Bose–Hubbard model on the honeycomb lattice at fixed chemical potential: moment bootstrap

Each site of the infinite honeycomb lattice holds any number of bosons, n = b†b. A site has 3 neighbours.
H = −Σ_⟨ij⟩ (b_i†b_j + h.c.) + 5 Σ n_i(n_i − 1) − 14 Σ n_i.
Bound e, the lowest energy per site over all particle numbers.

Bounds and proved ranges are rounded outwards (lower ends down, upper ends up). Gaps come from the rounded bounds.

For a first lower bound, dropping (b_i − b_j)†(b_i − b_j) ≥ 0 from every bond leaves 5n(n − 1) − 17n on each site. For n = 0, 1, 2, … this convex function starts 0, −17, −24, −21, −8, so e ≥ −24.

Trial states give the upper bounds −20.039 from a mean-field product with ⟨n⟩ = 2.08 and |⟨b⟩| = 1.21; −20.147 from a product of clusters of 4 sites.

The bootstrap works with the moments of a large periodic lattice's ground state, which stays a ground state when averaged over the space group, complex conjugation and the global phase. Let 1 be a neighbour of site 0, and average over the choices. Then
e = −14⟨n⟩ + 5⟨b†²b²⟩ − 3⟨b₀†b₁⟩.
Minimizing this under constraints that the ground state obeys gives a lower bound. For any operators O, the matrix ⟨O†O′⟩ is positive (positivity), and ⟨[H, O]⟩ = 0 (stationarity). As no O can lower the energy, the matrix G(O, O′) = ½⟨O†[H, O′] + O′†[H, O]⟩ is positive too (stability). For example,
G(b, b) = 14⟨n⟩ − 10⟨b†²b²⟩ + 3⟨b₀†b₁⟩
G(b†, b†) = −14 + 6⟨n⟩ + 10⟨b†²b²⟩ − 3⟨b₀†b₁⟩
G(n, n) = 3⟨b₀†b₁⟩
G(b², b²) = 18⟨b†²b²⟩ − 20⟨b†³b³⟩ + 6⟨b₀†²b₀b₁⟩
G(b†b², b†b²) = 4⟨b†²b²⟩ − 16⟨b†³b³⟩ − 10⟨b†⁴b⁴⟩ + 6⟨b₀†²b₀b₁⟩ + 3⟨b₀†³b₀²b₁⟩
G(b†², b†²) = −36 + 48⟨n⟩ + 102⟨b†²b²⟩ + 20⟨b†³b³⟩ − 12⟨b₀†b₁⟩ − 6⟨b₀†²b₀b₁⟩
G(b, b†b²) = 4⟨b†²b²⟩ − 10⟨b†³b³⟩ + 3⟨b₀†²b₀b₁⟩

The first rung is positivity for the operators 1, b₀², b₀³, and b, b† and n on site 0 and its 3 neighbours. Later rungs add stationarity and stability, which grow with the moments in use, and these groups of operators with their adjoints (not counting any that the first rung has):
hops (24 operators): b_i†b_j, n_j on bonds with an end within one step
far (30 operators): b within three steps
two-step (18 operators): b_i†b_k for two-step paths that contain site 0
cubics (104 operators): b_i, n_i b_i, n_i b_j, b_i†b_j² on the hops' bonds
pairs (37 operators): b_i², b_i b_j there
quartics (55 operators): b_i†²b_i², b_i†²b_i b_j, n_i n_j there
integers: ⟨O†(n₀ − m)(n₀ − m − 1)O′⟩ is positive, for m = 0…3 and O of degree 2 or less
Each dual certificate is checked in interval arithmetic. Its residual is controlled by a priori bounds ⟨b†ᵏbᵏ⟩ ≤ 2.7, 4.6, 5.9, 5.2, … for k = 1, 2, …, which follow from G(bᵏ, bᵏ) ≥ 0.

Each row keeps the earlier constraints. Where there was a choice, the first column shows the gap that each candidate would leave, and the best was taken. Gaps to −20.147 are relative to the size of the best trial state's hopping energy, which is 4.46.
gap if added | added | moments | largest matrix | e ≥ | gap | seconds (other candidates excluded)
– | first rung | 7 | 5 | −24.201 | 91% | 0.02
– | stationarity and stability | 11 | 5 | −24.201 | 91% | 0.03
hops 17%, far 91%, two-step 56%, cubics 36%, pairs 91%, quartics 57%, integers 86% | hops | 111 | 29 | −20.926 | 17% | 0.09
far 17%, two-step 16%, cubics 13%, pairs 14%, quartics 11%, integers 17% | quartics | 316 | 84 | −20.625 | 11% | 0.5
far 11%, two-step 9.6%, cubics 8.9%, pairs 11%, integers 10% | cubics | 1182 | 84 | −20.546 | 8.9% | 4
far 8.6%, two-step 7.9%, pairs 8.9%, integers 8.8% | two-step | 1360 | 102 | −20.499 | 7.9% | 5
far 7.5%, pairs 7.9%, integers 7.8% | far | 1470 | 102 | −20.482 | 7.5% | 6
pairs 7.5%, integers 7.4% | integers | 1560 | 102 | −20.475 | 7.4% | 10
– | pairs | 1641 | 102 | −20.475 | 7.4% | 11
The last rung has 117 stationarity equations. Its gap is 15% without stability, 13%* without quartics, 9.4% without cubics, 9.1% without hops, 8.4% without two-step, 7.7% without far, 7.6% without stationarity, 7.5% without integers and still 7.4% without pairs. An asterisk means that the solver stalled short of the optimum, and the entry is the best that was certified with those constraints or some of them.

Some optimal moments of the first and last rungs follow. They are uncertified, and quantities at an optimum use their unrounded values. Extremizing a moment on the last rung, with the energy held below the best trial state's, proves a range for it. A dash marks a first-rung moment that isn't in e, or a range that wasn't calculated.
moment | first rung | last rung | proved range
⟨n⟩ | 2.20 | 2.09 | 1.94 to 2.21
⟨b†²b²⟩ | 2.64 | 2.66 | 2.17 to 3.09
⟨b₀†b₁⟩ | 2.20 | 1.53 | 1.20 to 1.68
⟨n₀n₁⟩ | – | 4.264 | –
⟨b†³b³⟩ | – | 1.522 | –
At the last optimum, G(b, b†b²)² ≤ G(b, b) G(b†b², b†b²) reads 3.07² ≤ 7.16 × 4.86. The bounds leave open whether the density is exactly 2. In all, −20.475 ≤ e ≤ −20.147. Fitted to the last rung's moments, the operator A ≈ b₀ − 0.12n₀b₀ − 0.57 Σ_j b_j + 0.24n₀ Σ_j b_j − 0.12 Σ_j n_j b_j has ⟨A†A⟩ = 0.13 before rounding, against 2.1 for its first term alone, so its square is a nearly tight constraint.

With stationarity, stability, hops, quartics and cubics added, at other chemical potentials:
coefficient of Σ n | e ≥ | trial state's e | ⟨n⟩
−9 | −11.39 | −11.00 | 1.36 to 1.76
−23/2 | −15.66 | −15.25 | 1.63 to 2.01
−33/2 | −26.08 | −25.66 | 2.16 to 2.50
−19 | −32.25 | −31.81 | 2.42 to 2.75